Three different atoms in a one-dimensional trap

Atoms A, B and C of masses 2, 3 and 1 move on a continuous line, each in a harmonic trap with ħ = ω = 1. Pairs repel by gδ(x − x′), with g(AB) = 10, g(AC) = 3 and g(BC) = 1. E is the lowest level of even parity of the internal motion, without the centre of mass's ½.

Bounds are rounded outwards (lower ones down, upper ones up). Gaps come from the printed numbers.

In mass-scaled coordinates this is a plane oscillator, where a pair of reduced mass μ makes a δ line of strength γ = g√μ: 10√(6/5) = 10.954 for AB, 3√(2/3) = 2.4495 for AC and 1√(3/4) = 0.86603 for BC. Each ordering fills a wedge of angle φ, with cos²φ = (6/5) × (2/3)/2² = 1/5 (63.43°) for BAC, cos²φ = (6/5) × (3/4)/3² = 1/10 (71.57°) for ABC and cos²φ = (2/3) × (3/4)/1² = 1/2 (45.00°) for ACB. Free levels are 1, 3, 3, 3, 5, 5, 5, 5, …, and hard cores on all three pairs give 1 + 180°/71.57° in ABC, so 1 ≤ E ≤ 3.516.

In the free state with (0, 0) quanta along and across AB, √π V = 10.954 + 2.4495 + 0.86603 ≈ 14.270, so first order estimates 1 + 14.270/√π = 9.051, beyond even the hard-core value.

Weinstein weakens each line by letting it act on only n Hermite modes. With G their free resolvent, each negative eigenvalue of 1/γ + G(ε) is a level lifted above ε. Take ε = 2.3 and the mode exp(−x²/2), which leaves 1.8 for the motion across. On one line G = Γ(−0.65)/2Γ(−0.15) = 0.2641. Between lines √π G = Σⱼ C(2j, j) 4⁻ʲ cos²ʲφ/(2j + 1 − ε):
AB and AC: −1/1.3 + (1/10)/0.7 + (3/200)/2.7 + (1/400)/4.7 + (7/16000)/6.7 + …, so the whole series gives G = −0.3499
AB and BC: −1/1.3 + (1/20)/0.7 + (3/800)/2.7 + (1/3200)/4.7 + 2.73×10⁻⁵/6.7 + …, so G = −0.3929
AC and BC: −1/1.3 + (1/4)/0.7 + (3/32)/2.7 + (5/128)/4.7 + (35/2048)/6.7 + …, so G = −0.2060.
On AB, AC and BC, 1/γ + G = [[0.0913 + 0.2641, −0.3499, −0.3929], [−0.3499, 0.4082 + 0.2641, −0.2060], [−0.3929, −0.2060, 1.1547 + 0.2641]], with eigenvalues −0.0073, 0.896 and 1.56. Of one free level under 2.3, none can stay, so E ≥ 2.3. At 2.35, [[0.405, −0.328, −0.374], [−0.328, 0.722, −0.174], [−0.374, −0.174, 1.468]] lifts zero of one, too few.

Rayleigh–Ritz with polynomials in each wedge's polar coordinates gives upper bounds. Gaps are relative to the shift from 1, about 1.75.
n | trial functions | lower | upper | gap | time
1 | 7 | 2.30 | 2.89 | 34% | 90 ms
2 | 19 | 2.713 | 2.749 | 2.1% | 0.10 s
4 | 61 | 2.7418 | 2.7471 | 0.30% | 0.13 s
8 | 127 | 2.7458 | 2.7471 | 0.074% | 0.19 s
16 | 271 | 2.74668 | 2.74703 | 0.020% | 0.35 s
32 | 433 | 2.74692 | 2.74703 | 0.0063% | 0.95 s
So 2.74692 ≤ E ≤ 2.74703. Eight modes give 1.872 without AB (whose trial ⟨V⟩ is 0.077), 2.207 without AC (whose trial ⟨V⟩ is 0.141) and 2.335 without BC (whose trial ⟨V⟩ is 0.287).

The same methods enclose the other low levels of this symmetry.
level | free | bounds (lower at n = 8) | all cores hard
second | 3 | [3.458806, 3.458885] | 1 + 180°/63.43° ≈ 3.838 in BAC
third | 3 | [4.065274, 4.065321] | 1 + 180°/45.00° ≈ 5.000 in ACB
fourth | 3 | [4.6545, 4.6585] | 3 + 180°/71.57° ≈ 5.515 in ABC
fifth | 5 | [5.39990, 5.40011] | 3 + 180°/63.43° ≈ 5.838 in BAC
sixth | 5 | [5.544832, 5.544853] | 1 + 360°/71.57° ≈ 6.030 in ABC

Scaling all couplings:
g(AB), g(AC), g(BC) | lower at n = 16 | upper
1, 0.3, 0.1 | 1.580235 | 1.580285
5, 1.5, 0.5 | 2.38157 | 2.38192
20, 6, 2 | 3.06229 | 3.06251
100, 30, 10 | 3.419922 | 3.419961